A local average in the hard-core lattice gas on the bilayer honeycomb lattice

The infinite bilayer honeycomb lattice has sites A, B, C and D in each cell (x,y). The bonds are A–B, A–C, A–C(−1,0), A–C(0,−1), B–D, B–D(−1,0), B–D(0,−1), C–D and their translates, where a bare letter means cell 0. Each site holds n = 0 or 1 particles. The Boltzmann weight has a factor (1 − nᵢnⱼ) for each bond and (2/3)^nᵢ for each site. Bound ⟨nᵢ⟩ on site D, averaged over the lattice's symmetries, in any periodic Gibbs state.

Bounds are rounded outwards (lower ones down, upper ones up), and the gaps between them come from the printed numbers.

Averaging over lattice symmetries keeps a state Gibbs. In a Gibbs state any finite set of free sites has Boltzmann probabilities given its boundary (the Dobrushin–Lanford–Ruelle equations), but the boundary's distribution is unknown. So any quantity's average lies between its least and greatest conditional mean, and terms that average to zero by symmetry may be added to it first. The tables give these conditional means, with one boundary state for each distinct row of means, and in each ⟨X⟩ is the wanted average. Boundary states that break an exclusion, or leave the free sites no allowed state, cannot occur and are left out.

Let site 0 = A be free, with the boundary 1 = B, 2 = C, 3 = C(−1,0), 4 = C(0,−1). Take X = n₀ and Y = (n₁ + n₂ + n₃ + n₄)/4. By symmetry ⟨X⟩ = ⟨Y⟩.
boundary | odds 0:1 | X | Y | X − (8/13)(X − Y) | X − (2/7)(X − Y)
0000 | 3:2 | 2/5 | 0 | 2/13 | 2/7
0001 | 1:0 | 0 | 1/4 | 2/13 | 0.071
0011 | 1:0 | 0 | 1/2 | 0.308 | 0.143
0111 | 1:0 | 0 | 3/4 | 0.462 | 0.214
1111 | 1:0 | 0 | 1 | 0.615 | 2/7
X − (8/13)(X − Y) is least at 0000 and 0001, so ⟨X⟩ ≥ 2/13. X − (2/7)(X − Y) is greatest at 0000 and 1111, so ⟨X⟩ ≤ 2/7.

Let sites 0 = C(−1,0) and 1 = A be free, with the boundary 2 = A(−1,0), 3 = A(−1,1), 4 = D(−1,0), 5 = B, 6 = C, 7 = C(0,−1). Take X = (n₀ + n₁)/2, Y = (n₂ + n₃ + n₄ + n₅ + n₆ + n₇)/6, V = (n₀n₅ + n₁n₄)/2 and W = (n₂n₄ + n₃n₄ + n₅n₆ + n₅n₇)/4. By symmetry ⟨X⟩ = ⟨Y⟩ and ⟨V⟩ = ⟨W⟩.
boundary | odds 00:01:10 | X | Y | V | W | X − (6/13)(X − Y) + (4/13)(V − W) | X − (7/34)(X − Y) + (3/26)(V − W)
000000 | 3:2:2 | 2/7 | 0 | 0 | 0 | 2/13 | 0.227
000001 | 3:0:2 | 1/5 | 1/6 | 0 | 0 | 0.185 | 0.193
000011 | 3:0:2 | 1/5 | 1/3 | 0 | 0 | 0.262 | 58/255
000100 | 3:0:2 | 1/5 | 1/6 | 1/5 | 0 | 0.246 | 0.216
000101 | 3:0:2 | 1/5 | 1/3 | 1/5 | 1/4 | 0.246 | 0.222
000111 | 3:0:2 | 1/5 | 1/2 | 1/5 | 1/2 | 0.246 | 0.227
001001 | 1:0:0 | 0 | 1/3 | 0 | 0 | 2/13 | 0.069
001011 | 1:0:0 | 0 | 1/2 | 0 | 0 | 0.231 | 0.103
010101 | 1:0:0 | 0 | 1/2 | 0 | 1/4 | 2/13 | 0.074
010111 | 1:0:0 | 0 | 2/3 | 0 | 1/2 | 2/13 | 0.080
011011 | 1:0:0 | 0 | 2/3 | 0 | 1/4 | 0.231 | 0.108
110011 | 1:0:0 | 0 | 2/3 | 0 | 0 | 0.308 | 0.137
110111 | 1:0:0 | 0 | 5/6 | 0 | 1/2 | 0.231 | 0.114
X − (6/13)(X − Y) + (4/13)(V − W) is least at 000000, 001001 and two other rows, so ⟨X⟩ ≥ 2/13. X − (7/34)(X − Y) + (3/26)(V − W) is greatest at 000011, so ⟨X⟩ ≤ 58/255.

Let sites 0 = C(−1,0), 1 = A and 2 = B be free, with the boundary 3 = A(−1,0), 4 = A(−1,1), 5 = D(−1,0), 6 = C, 7 = C(0,−1), 8 = D, 9 = D(0,−1). Take X = n₀, Y = n₁, V = (n₆ + n₇)/2 and W = n₂. By symmetry ⟨X⟩ = ⟨Y⟩, ⟨X⟩ = ⟨V⟩ and ⟨Y⟩ = ⟨W⟩.
boundary | odds 000:001:010:100:101 | X | Y | V | W | X − (9/16)(X − Y) − (9/28)(X − V) − (3/26)(Y − W) | X − (11/14)(X − Y) − (3/37)(X − V) − (11/49)(Y − W)
0000000 | 9:6:6:6:4 | 10/31 | 6/31 | 0 | 10/31 | 0.161 | 0.224
0000001 | 3:0:2:2:0 | 2/7 | 2/7 | 0 | 0 | 0.161 | 0.198
0000100 | 9:6:0:6:4 | 2/5 | 0 | 1/2 | 2/5 | 0.253 | 0.184
0000110 | 3:0:0:2:0 | 2/5 | 0 | 1/2 | 0 | 0.207 | 0.094
0001100 | 9:6:0:6:4 | 2/5 | 0 | 1 | 2/5 | 0.414 | 0.224
0010000 | 3:0:2:0:0 | 0 | 2/5 | 0 | 0 | 0.179 | 11/49
0010100 | 1:0:0:0:0 | 0 | 0 | 1/2 | 0 | 9/56 | 0.041
0011100 | 1:0:0:0:0 | 0 | 0 | 1 | 0 | 0.321 | 0.081
0100000 | 3:2:2:0:0 | 0 | 2/7 | 0 | 2/7 | 9/56 | 11/49
0100100 | 3:2:0:0:0 | 0 | 0 | 1/2 | 2/5 | 0.207 | 0.130
0101100 | 3:2:0:0:0 | 0 | 0 | 1 | 2/5 | 0.368 | 0.171
X − (9/16)(X − Y) − (9/28)(X − V) − (3/26)(Y − W) is least at 0010100 and 0100000, so ⟨X⟩ ≥ 9/56. X − (11/14)(X − Y) − (3/37)(X − V) − (11/49)(Y − W) is greatest at 0010000 and 0100000, so ⟨X⟩ ≤ 11/49.

Using every such identity gives a linear program for the boundary states' probabilities. Each row below adds one set of free sites, which replaces any that it contains. Gaps are relative to |⟨nᵢ⟩|, which is 0.195 at the last row's midpoint.
region added | unknowns | ⟨nᵢ⟩ ≥ | ⟨nᵢ⟩ ≤ | gap | time
each single site | 8 | 0.153 | 0.286 | 68% | <0.01 s
A, B | 6 | 0.153 | 0.244 | 47% | <0.01 s
C(−1,0), A | 23 | 0.153 | 0.214 | 31% | 0.02 s
C(−1,0), A, B | 42 | 0.171 | 0.214 | 22% | 0.02 s
C(0,−1), A(1,−1), A | 134 | 0.183 | 0.214 | 16% | 0.07 s
C(−1,0), D(−1,0), A, B | 109 | 0.183 | 0.214 | 16% | 0.05 s
A, C, D, A(1,0), A(0,1) | 121 | 0.187 | 0.214 | 14% | 0.06 s
C(0,−1), D(0,−1), A(1,−1), B(1,−1), A, B | 174 | 0.187 | 0.204 | 8.7% | 0.1 s
A, B, C, D, A(1,0), A(0,1), B(0,1) | 342 | 0.187 | 0.204 | 8.7% | 0.4 s
C(0,−1), D(0,−1), A(1,−1), A, B, C, D, A(1,0) | 810 | 0.1896 | 0.1994 | 5.0% | 5 s

In row 9, the range is [0.079, 0.401] from one region and its own symmetries alone, [0.184, 0.207] with identities between single sites and [0.187, 0.204] with those between pairs. The largest shifts, in total variation, that each neighbour alone can cause in a site's distribution sum to as much as 4×2/5 = 1.60, so Dobrushin's criterion does not apply. With the weight (2/3)^(nᵢ) changed to w^(nᵢ), row 9 gives [0.140, 0.145] at w = 1/3, [0.168, 0.178] at w = 1/2, [0.199, 0.222] at w = 4/5 and [0.205, 0.231] at w = 7/8.